Charge transfer with three strictly correlated electrons on 7 sites of a body-centred cubic lattice

A finite lattice model has three electrons, at most one per site. With coordinates in units of 1/√3, the sites are A (0,1,0), B (2,1,0), C (4,1,0), D (2,3,0), E (3,0,1), F (1,2,1), G (2,1,2). The Coulomb pair energy 60/r is rounded to w = 60, 52, 37, 31, 26 at squared distances r² = 1, 4/3, 8/3, 11/3, 16/3. For 0 ≤ x ≤ 0.8 the mean occupations are ρ = A 0.9 − x, B 1 − x, C 0.2, D 0.2 + x, E 0.1 + x, F 0.4, G 0.2. A plan is a mixture of configurations (lists of occupied sites) with these means, and V(x) is the least mean repulsion of any plan.

The pair energies are
   B  C  D  E  F  G
A 52 26 37 31 60 37
B    52 52 60 60 52
C       37 60 31 37
D          31 60 37
E             37 60
F                60

Lower bounds. For a potential u on the sites, let c be the least of repulsion minus summed u over the 35 configurations. Averaging over a plan gives V(x) ≥ c + Σ u_i ρ_i(x), a line of slope u_D + u_E − u_A − u_B. Each u below is optimal at the stated x, and a configuration that attains c is in brackets.
1. At x = 0, u = (29, 57, 0, 11, 13, 42, 11) has c = 130 − 86 = 44 (ABC) and Σuρ = 105.6 − 62x, so V ≥ 149.6 − 62x.
2. At x = 0.8, u = (0, 44, 29, 29, 46, 29, 29) has c = 99 − 75 = 24 (ADE) and Σuρ = 77.6 + 31x, so V ≥ 101.6 + 31x.
3. Lines 1 and 2 cross at x ≈ 0.52, where u = (0, 44, 14, 15, 28, 29, 26) has c = 99 − 43 = 56 (ADE) and Σuρ = 69.4 − x, so V ≥ 125.4 − x.
4. Lines 1 and 3 cross at x ≈ 0.40, where u = (26, 56, 0, 26, 14, 54, 26) has c = 141 − 108 = 33 (ABD) and Σuρ = 112.8 − 42x, so V ≥ 145.8 − 42x.
5. Lines 2 and 3 cross at x ≈ 0.74, where u = (0, 44, 15, 15, 32, 29, 29) has c = 99 − 47 = 52 (ADE) and Σuρ = 70.6 + 3x, so V ≥ 122.6 + 3x.
6. Lines 1 and 4 cross at x = 0.19, where u = (27, 56, 0, 12, 14, 41, 12) has c = 141 − 95 = 46 (ABD) and Σuρ = 102.9 − 57x, so V ≥ 148.9 − 57x.
7. Lines 3 and 4 cross at x ≈ 0.50, where u = (26, 56, 0, 27, 14, 55, 26) has c = 141 − 109 = 32 (ABD) and Σuρ = 113.4 − 41x, so V ≥ 145.4 − 41x.
8. Lines 1 and 6 cross at x = 0.14, where u = (29, 58, 0, 12, 14, 43, 12) has c = 141 − 99 = 42 (ABD) and Σuρ = 107.5 − 61x, so V ≥ 149.5 − 61x.
9. Lines 4 and 6 cross at x ≈ 0.21, where u = (27, 56, 0, 26, 14, 55, 26) has c = 141 − 109 = 32 (ABD) and Σuρ = 114.1 − 43x, so V ≥ 146.1 − 43x.

Upper bounds. At both ends, and wherever the highest line changes, a plan attains it:
x = 0: 0.3 ABF + 0.2 ABD + 0.2 ABG + 0.1 ABC + 0.1 ABE + 0.1 BCF costs 0.3·172 + 0.2·141 + 0.2·141 + 0.1·130 + 0.1·143 + 0.1·143 = 149.6.
Lines 1 and 8, x = 0.1: 0.3 ABD + 0.2 ABG + 0.2 BCF + 0.1 ABE + 0.1 ABF + 0.1 AEF costs 0.3·141 + 0.2·141 + 0.2·143 + 0.1·143 + 0.1·172 + 0.1·128 = 143.4.
Lines 8 and 6, x = 0.6/4 = 0.15: 0.35 ABD + 0.2 ABG + 0.2 BCF + 0.15 AEF + 0.05 ABE + 0.05 BEF costs 0.35·141 + 0.2·141 + 0.2·143 + 0.15·128 + 0.05·143 + 0.05·157 = 140.35.
Lines 6 and 9, x = 2.8/14 = 0.2: 0.3 ABD + 0.2 ABG + 0.2 BCF + 0.1 ADE + 0.1 AEF + 0.1 BEF costs 0.3·141 + 0.2·141 + 0.2·143 + 0.1·99 + 0.1·128 + 0.1·157 = 137.5.
Lines 9 and 4, x = 0.3: 0.2 ABD + 0.2 ADE + 0.2 BCF + 0.2 BEF + 0.1 ABG + 0.1 ADG costs 0.2·141 + 0.2·99 + 0.2·143 + 0.2·157 + 0.1·141 + 0.1·111 = 133.2.
Lines 4 and 7, x = 0.4: 0.3 ADE + 0.2 BCF + 0.2 BEF + 0.1 ABD + 0.1 ADG + 0.1 BDG costs 0.3·99 + 0.2·143 + 0.2·157 + 0.1·141 + 0.1·111 + 0.1·141 = 129.
Lines 7 and 3, x = 20/40 = 0.5: 0.4 ADE + 0.2 BCF + 0.2 BDG + 0.1 BEF + 0.1 DEF costs 0.4·99 + 0.2·143 + 0.2·141 + 0.1·157 + 0.1·128 = 124.9.
Lines 3 and 5, x = 2.8/4 = 0.7: 0.3 DEF + 0.2 ADE + 0.2 BDE + 0.2 CDG + 0.1 BEF costs 0.3·128 + 0.2·99 + 0.2·143 + 0.2·111 + 0.1·157 = 124.7.
Lines 5 and 2, x = 21/28 = 0.75: 0.35 DEF + 0.25 BDE + 0.15 ADE + 0.15 CDG + 0.05 CEF + 0.05 DEG costs 0.35·128 + 0.25·143 + 0.15·99 + 0.15·111 + 0.05·128 + 0.05·128 = 124.85.
x = 0.8: 0.4 DEF + 0.2 BDE + 0.1 ADE + 0.1 CDE + 0.1 CDG + 0.1 DEG costs 0.4·128 + 0.2·143 + 0.1·99 + 0.1·128 + 0.1·111 + 0.1·128 = 126.4.
Mixing neighbouring plans attains it in between, so V is exact throughout. Its greatest sag below its end-to-end chord is 10.2, and relative to that the largest gap was 71% with 2 lines, 41% with 3, 2.5% with 4 or 5, 0.96% with 6 and 0.92% with 7 or 8.

At a kink two potentials are optimal, so their difference stops a combination of counts n from fluctuating:
x | slope | in every optimal plan
0.1 | −62 → −61 | n(AC) = 1
0.15 | −61 → −57 | n(ABF) = 2
0.2 | −57 → −43 | n(DFG) = 1
0.3 | −43 → −42 | n(AF) = 1
0.4 | −42 → −41 | n(DF) = 1
0.5 | −41 → −1 | 20n(CE) + 13n(G) + 7n(BD) = 27, and also n(AFG) = 1
0.7 | −1 → 3 | 4n(E) + 3n(G) + n(C) = 4, and also n(CE) = 1
0.75 | 3 → 31 | n(CDE) = 2
For any bias b between −41 and −1, V(x) − bx is least at x = 0.5.